Three different atoms in a one-dimensional trap

Atoms A, B and C of masses 2, 1 and 2 move on a continuous line, each in a harmonic trap with ħ = ω = 1. Pairs repel by gδ(x − x′), with g(AB) = 1, g(AC) = 0.5 and g(BC) = 0.5. E is the third level of odd parity of the internal motion, without the centre of mass's ½.

Bounds are rounded outwards (lower ones down, upper ones up). Gaps come from the printed numbers.

In mass-scaled coordinates this is a plane oscillator, where a pair of reduced mass μ makes a δ line of strength γ = g√μ: 1√(2/3) = 0.81650 for AB, 0.5√1 = 0.50000 for AC and 0.5√(2/3) = 0.40825 for BC. Each ordering fills a wedge of angle φ, with cos²φ = (2/3) × 1/2² = 1/6 (65.91°) for BAC, cos²φ = (2/3) × (2/3)/1² = 4/9 (48.19°) for ABC and cos²φ = 1 × (2/3)/2² = 1/6 (65.91°) for ACB. Free levels are 2, 2, 4, 4, 4, 4, 6, 6, …, and hard cores on all three pairs give 1 + 180°/48.19° in ABC, so 4 ≤ E ≤ 4.736.

Weinstein weakens each line by letting it act on only n Hermite modes. With G their free resolvent, each negative eigenvalue of 1/γ + G(ε) is a level lifted above ε. One mode for each line lifts this level by less than 0.01.

Rayleigh–Ritz with polynomials in each wedge's polar coordinates gives upper bounds. Gaps are relative to the shift from 4, about 0.0358.
n | trial functions | lower | upper | gap | time
1 | hard cores | 4.00 | 4.74 | 2067% | 0.12 s
2 | 18 | 4.03 | 4.18 | 419% | 0.14 s
4 | 60 | 4.035749 | 4.035791 | 0.12% | 0.16 s
8 | 126 | 4.03575080 | 4.03575098 | 0.00050% | 0.22 s
So 4.03575080 ≤ E ≤ 4.03575098. Eight modes give 4.006 without AB (whose trial ⟨V⟩ is 0.016), 4.033 without AC (whose trial ⟨V⟩ is 0.001) and 4.009 without BC (whose trial ⟨V⟩ is 0.021).

The same methods enclose the other low levels of this symmetry.
level | free | bounds (lower at n = 8) | all cores hard
lowest | 2 | [2.316146, 2.316149] | 1 + 180°/65.91° ≈ 3.731 in BAC
second | 2 | [2.496357, 2.496364] | 1 + 180°/65.91° ≈ 3.731 in ACB
fourth | 4 | [4.275874, 4.275878] | 3 + 180°/65.91° ≈ 5.731 in BAC
fifth | 4 | [4.435861, 4.435878] | 3 + 180°/65.91° ≈ 5.731 in ACB
sixth | 4 | [4.495484, 4.495487] | 1 + 360°/65.91° ≈ 6.462 in BAC

Scaling all couplings:
g(AB), g(AC), g(BC) | lower at n = 16 | upper
0.1, 0.05, 0.05 | 4.0033827 | 4.0033828
0.5, 0.25, 0.25 | 4.0173482 | 4.0173483
2, 1, 1 | 4.0753035 | 4.0753037
10, 5, 5 | 4.3669726 | 4.3669743